Three spin-½ fermions in a row of four wells, in one dimension

Three spin-½ fermions (ħ = m = 1) move in the continuum on the whole line, in the potential v(x) = −5 exp(−(x + 3.75)²/0.5625) − 5 exp(−(x + 1.25)²/0.5625) − 5 exp(−(x − 1.25)²/0.5625) − 5 exp(−(x − 3.75)²/0.5625). They have the softened dipolar repulsion w(r) = 0.5/(r² + 0.5625)^(3/2). E is the lowest doublet, and E′ the lowest quartet.

Bounds, including those on v, orbital energies and Onsager's cost, are rounded outwards (lower ones down, upper ones up). Gaps come from the printed numbers.

Cutting the line at ±7 with Neumann conditions can only lower E, and v ≥ −0.001 outside. With one, two or three particles out there, their repulsion dropped and the rest bounded as below, the energy is at least −6.559 − 0.001 = −6.560, −3.306 − 2 × 0.001 = −3.308 or −3 × 0.001 = −0.003. So a lower bound for |x| < 7 holds on the whole line, up to −6.560.

Inside the cuts, orbitals 1 to 4 have energies of at least −3.306, −3.263, −3.209, −3.164. Dropping w gives E ≥ −2 × 3.306 − 3.263 = −9.875.

Onsager: w is positive definite, so the three particles with countercharges 0.6, 0.6, 0.6 and 0.6 at −3.75, −1.25, 1.25 and 3.75 have energy ≥ 0, self-terms included. In place of their repulsion, v gains 0.6w(|x + 3.75|) + 0.6w(|x + 1.25|) + 0.6w(|x − 1.25|) + 0.6w(|x − 3.75|), at a cost of ½(3 + 0.6² + 0.6² + 0.6² + 0.6²)w(0) + 1.08w(2.5) + 0.72w(5) + 0.36w(7.5) ≤ 2.665. The new levels inside the cuts give E ≥ −2 × 2.749 − 2.707 − 2.665 = −10.870, worse than dropping w.

A preliminary trial state gives E ≤ −9.73. Bazley's inequality w ≥ P[P(w + c)⁻¹P]⁻¹P − c holds for any projection P and shift c > 0. If P keeps the orbital products with energy under the cutoff −9.73 + 3c, all others stay at or above −9.73, and a finite matrix gives the bound. Projected singly, the pairs in the orbitals (1,1,2), even or odd under exchange, would trade means for harmonic means:
pair | number | ⟨w⟩ | 1/⟨1/(w + 0.7)⟩ − 0.7
(1,1) even | 1 | 0.253 | 0.151
(1,2) odd | 1.5 | 0.169 − 0.154 ≈ 0.015 | 0.014
(1,2) even | 0.5 | 0.169 + 0.154 ≈ 0.323 | 0.201
First order is about −9.875 + 0.253 + 1.5 × 0.015 + 0.5 × 0.323 ≈ −9.438. The cutoff −7.63 keeps 20 doublets and gives −9.737. The best trial state's main configurations in the first eight orbitals have these uncertified weights.
orbitals | energy | in that matrix's lowest state | in the best trial state
(1,1,2) | −2 × 3.306 − 3.263 = −9.875 | 0.5286 | 0.5167
(1,2,3) | −3.306 − 3.263 − 3.209 = −9.778 | 0.1550 | 0.1584
(2,3,3) | −3.263 − 2 × 3.209 = −9.681 | 0.1112 | 0.1150
(1,3,4) | −3.306 − 3.209 − 3.164 = −9.679 | 0.0831 | 0.0848
(1,1,4) | −2 × 3.306 − 3.164 = −9.776 | 0.0674 | 0.0690
(2,4,4) | −3.263 − 2 × 3.164 = −9.591 | 0.0323 | 0.0324
(3,3,4) | −2 × 3.209 − 3.164 = −9.582 | 0.0114 | 0.0123
all others | – | 0.0110 | 0.0114

Rayleigh–Ritz with walls at ±7 gives upper bounds, and gaps are relative to w's effect, 0.141.
c | cutoff | Neumann states | lower | upper | gap
0.7 | −7.63 | 20 | −9.7363 | −9.7327 | 2.6%
1 | −6.73 | 65 | −9.7349 | −9.7332 | 1.2%
2 | −3.73 | 248 | −9.73389 | −9.73357 | 0.23%
3 | −0.73 | 612 | −9.733729 | −9.733629 | 0.071%
So −9.733729 ≤ E ≤ −9.733629. The trial state has ⟨Σw⟩ ≈ 0.0631 and largest natural occupations 1.436, 0.971, 0.477, 0.116, with 0.89, 0.61, 0.61 and 0.89 particles nearest to x = −3.75, −1.25, 1.25 and 3.75.

The same method encloses the other state.
state | bound without w (inside the cuts) | main orbitals and weight | lower | upper | minus E
lowest quartet | −9.778 | (1,2,3), 98% | −9.722907 | −9.722896 | [0.010722, 0.010833]

Other repulsions give:
w | E | E′ − E
0.05/(r² + 0.5625)^(3/2) | [−9.83745, −9.83741] | [0.06668, 0.06674]
0.125/(r² + 0.5625)^(3/2) | [−9.80330, −9.80320] | [0.04081, 0.04094]
0.25/(r² + 0.5625)^(3/2) | [−9.77156, −9.77143] | [0.02258, 0.02275]
0.75/(r² + 0.5625)^(3/2) | [−9.70479, −9.70469] | [0.00641, 0.00662]